A particle in an octomino

· · · A ·
· B C D E
F G · · ·
H · · · ·

A to H are unit squares. Bound the lowest eigenvalue λ of the continuum −∇² in the lettered region, with ψ = 0 on its walls. Where is the coarse lower bound's slack?

Bounds are rounded outwards (lower ones down, upper ones up). Gaps come from the printed bounds.

Enlarging the region lowers λ, so the enclosing 5×4 box gives λ ≥ π²(1/25 + 1/16) ≥ 1.011. Rounding it into a disc of the same area 8 also lowers it (Faber–Krahn), so λ ≥ 2.4048²π/8 ≥ 2.271. Along a wall-to-wall chord of length ℓ, the kinetic energy is at least π²/ℓ² per unit probability. Summed over the axis-parallel chords through a point, 1/ℓ² is 1/16 + 1/4 = 5/16 in B and D; 1/4 + 1/4 = 1/2 in F and G; 1/16 + 1 = 17/16 in C and E; 1/4 + 1 = 5/4 in A and H. So λ ≥ 5π²/16 ≥ 3.084.

The inscribed 4×1 rectangle BCDE gives λ ≤ 17π²/16 ≤ 10.49. A better trial state mixes the normalized ground states of four rectangles, each extended by zero: u₁ on BCDE (4×1, level 10.49), u₂ on AD (1×2, level 12.34), u₃ on BG (1×2, level 12.34) and u₄ on FG (2×1, level 12.34). Where they overlap, (∫uᵢuⱼ, ∫∇uᵢ·∇uⱼ) is (0.347, 1.08) for u₁u₂; (0.144, 0.445) for u₁u₃; (0.360, 1.78) for u₃u₄. These are rounded to the safe side, and ψ = 10u₁ + 6u₂ + 3u₃ + u₄ has ∫ψ² ≥ 198.44 and ∫|∇ψ|² ≤ 1783.62, so λ ≤ 8.989.

Hersch's method gives each shared edge its own number p, and adds p∫ψ² over that edge to the energy on one side and −p∫ψ² on the other, which changes nothing in total. Each square then separates into intervals with these Robin coefficients at their ends (∞ at walls), and λ is at least the lowest square's level. The table gives each interval's two coefficients and its ground state, with rounded constants and coordinates measured within the square, and adds up the exact levels, each rounded down.

square | x ends: ground state | y ends: ground state | level ≥
A | (∞, ∞): sin(πx) | (−1.9, ∞): sinh(1.80(1−y)) | 9.86 − 3.24 = 6.62
B | (∞, 1.7): sin(2.22x) | (−0.4, ∞): sin(1.26(1−y)) | 4.94 + 1.59 = 6.53
C | (−1.7, −0.2): cosh(1.82(1−x) − 0.11) | (∞, ∞): sin(πy) | −3.30 + 9.86 = 6.56
D | (0.2, 1.9): sin(1.18(1−x) + 0.56) | (∞, 1.9): sin(2.27y) | 1.39 + 5.14 = 6.53
E | (−1.9, ∞): sinh(1.80(1−x)) | (∞, ∞): sin(πy) | −3.24 + 9.86 = 6.62
F | (∞, −0.5): sin(1.17x) | (1.9, ∞): sin(2.27(1−y)) | 1.35 + 5.14 = 6.49
G | (0.5, ∞): sin(1.84(1−x)) | (∞, 0.4): sin(1.79y) | 3.37 + 3.20 = 6.57
H | (∞, ∞): sin(πx) | (∞, −1.9): sinh(1.80y) | 9.86 − 3.24 = 6.62

Hence λ ≥ 6.49, set by F. Subdividing tightens this. Each row below uses the optimal p on its grid for the lower bound, and Rayleigh–Ritz with piecewise biquadratic functions for the upper one. Graded parts grow as 1:3:5:… from both ends.

parts per side | numbers p | functions | lower | upper | gap/upper | time
1 | 7 | 15 | 6.55 | 8.22 | 20% | 5 ms
2 equal | 46 | 93 | 7.25 | 8.09 | 10% | 10 ms
4 equal | 220 | 441 | 7.64 | 8.02 | 4.7% | 20 ms
8 equal | 952 | 1905 | 7.82 | 7.99 | 2.1% | 70 ms
8 graded | 952 | 1905 | 7.891 | 7.972 | 1.0% | 70 ms
16 graded | 3952 | 7905 | 7.946 | 7.969 | 0.29% | 0.4 s

The certificate's 6.49 closes 70% of the gap between the chords' 3.084 and the upper bound 7.969.

With undivided squares, the best p makes all 8 levels equal, and their Lagrange multipliers act as probabilities. On the best trial state the 8 inequalities have a total slack of 7.969 − 6.55 ≈ 1.4. The shares, uncertified, are:

square | multiplier | trial probability | slack
D | 2.5% | 40.3% | 31.3%
C | 8.3% | 14.1% | 22.1%
B | 25.1% | 12.4% | 16.7%
G | 34.7% | 12.4% | 16.8%
A | 0.6% | 8.4% | 2.7%
F | 23.4% | 6.4% | 7.7%
E | 0.2% | 5.0% | 2.0%
H | 5.2% | 1.0% | 0.7%